Is Seidl's plan optimal for four electrons with a softened Coulomb repulsion?

On a continuous line, the unit cells from x = 0 to 12 have constant densities ρ = A 0.5, B 0.3, C 0.5, D 0.3, E 0.4, F 0.2, G 0.4, H 0.2, J 0.5, K 0.2, L 0.1, M 0.4. Pairs at distance d repel with w = 1/√(d² + 4). V is the least mean repulsion of any plan, a joint distribution of the 4 positions with density ρ.

Bounds on V are rounded outwards (lower ones down, upper ones up), and percentages come from the printed numbers. Numbers after “at least” are rounded down, and those after “within” up, as is the constant κ.

With ∫xρ = 21.8 and ∫x²ρ ≈ 168.33, the mean d² of a pair is at most (2/3)(168.33 − 475.24/4) ≈ 33.0, which would need a fixed centre of mass. As w is falling and convex in d², V ≥ 0.986.

The running totals of ρ are 0.5, 0.8, 1.3, 1.6, 2, 2.2, 2.6, 2.8, 3.3, 3.5, 3.6, 4. Seidl's plan puts particles where they reach t, t + 1, t + 2 and t + 3, for t uniform in (0, 1), moving linearly through
t | positions | repulsion, at the unrounded positions
0 | 0, 2.4, 5, 8.4 | 1.338
0.2 | 0.4, 2.8, 6, 8.8 | 1.318
0.3 | 0.6, 3, 6.25, 9 | 1.317
0.5 | 1, 3.67, 6.75, 10 | 1.257
0.6 | 1.33, 4, 7, 11 | 1.206
0.8 | 2, 4.5, 8, 11.5 | 1.207
1 | 2.4, 5, 8.4, 12 | 1.199
Integrating over t gives V ≤ 1.25900. The plan would be optimal if w were convex in d, but w is concave below d ≈ 1.41. The tangent at d = 2.55 stays under w down to 0, and using it on that stretch makes w convex and gives V ≥ 1.25890. The two differ because neighbours come within 2.40.

A plan on cell centres becomes a continuous one, with the same distances, when all particles slide together across their cells. This one gives V ≤ 1.278:
probability | cells | d | repulsion, rounded
0.2 | ACFJ | 2, 5, 8, 3, 6, 3 | 0.3536 + 0.1857 + 0.1213 + 0.2774 + 0.1581 + 0.2774 = 1.3735
0.1 | ACGJ | 2, 6, 8, 4, 6, 2 | 0.3536 + 0.1581 + 0.1213 + 0.2236 + 0.1581 + 0.3536 = 1.3683
0.2 | ADGK | 3, 6, 9, 3, 6, 3 | 0.2774 + 0.1581 + 0.1085 + 0.2774 + 0.1581 + 0.2774 = 1.2569
0.1 | BDGL | 2, 5, 9, 3, 7, 4 | 0.3536 + 0.1857 + 0.1085 + 0.2774 + 0.1374 + 0.2236 = 1.2862
0.2 | BEHM | 3, 6, 10, 3, 7, 4 | 0.2774 + 0.1581 + 0.0981 + 0.2774 + 0.1374 + 0.2236 = 1.1720
0.2 | CEJM | 2, 6, 9, 4, 7, 3 | 0.3536 + 0.1581 + 0.1085 + 0.2236 + 0.1374 + 0.2774 = 1.2586

For a lower bound, take any plan and round each coordinate up or down at random, independently and without bias, to a mesh of spacing h. That adds a variance of h²/6 on average, so if w″ ≤ κ the repulsion rises by at most κh²/6 for each pair, or κh² in all. Here w″ peaks at d² = 6, and κ = 0.0253 suffices. Whatever the plan, each cell's weight goes equally to its ends, giving node occupations m. So for any potential u on the nodes, the rounded plan costs at least the mesh bound, Σmu + min(repulsion − Σu), minimized over all their configurations. For h = 1, with an optimal u rounded:
x = 0, 1, 2, 3, 4, 5, 6, 7, 8, 9, 10, 11, 12: m = 0.25, 0.4, 0.4, 0.4, 0.35, 0.3, 0.3, 0.3, 0.35, 0.35, 0.15, 0.25, 0.2; u = 0.201, 0.318, 0.432, 0.46, 0.458, 0.456, 0.406, 0.379, 0.351, 0.257, 0.17, 0.085, 0
Rounded down, Σmu is 1.3264 and the minimum is −0.0686, with particles at 1, 3, 7 and 10.

Finer meshes, with upper bounds from sliding plans across cells of side h (the best of which stands for V in gap/V), give
h | nodes | mesh bound | κh², rounded up | V ≥ | V ≤ | gap/V | time
1 | 13 | 1.257 | 0.026 | 1.231 | 1.278 | 3.7% | 0.03 s
1/2 | 25 | 1.2598 | 0.0064 | 1.2534 | 1.2625 | 0.72% | 0.05 s
1/4 | 49 | 1.25899 | 0.00159 | 1.25740 | 1.26005 | 0.21% | 0.3 s
1/8 | 97 | 1.25906 | 0.00040 | 1.25866 | 1.25922 | 0.044% | 2 s

The best of these bounds are 1.25890 ≤ V ≤ 1.25900, so Seidl's plan is within 0.0080%, but not proved optimal. Changing the range in w = 1/√(d² + s), and taking the better of the mesh h = 1/8 and the bounds from Seidl's plan:
s | V ≥ | V ≤ | Seidl's plan | which is
0.25 | 1.4434 | 1.4435 | 1.4435 | optimal, as the tangent at d = 0.64 leaves w unchanged at all its distances
1 | 1.3980 | 1.3981 | 1.3981 | optimal, as the tangent at d = 1.28 leaves w unchanged at all its distances
9 | 1.1088320 | 1.1090608 | 1.1090959 | too high by at least 0.0031%
36 | 0.76748 | 0.76754 | 0.77308 | too high by at least 0.72%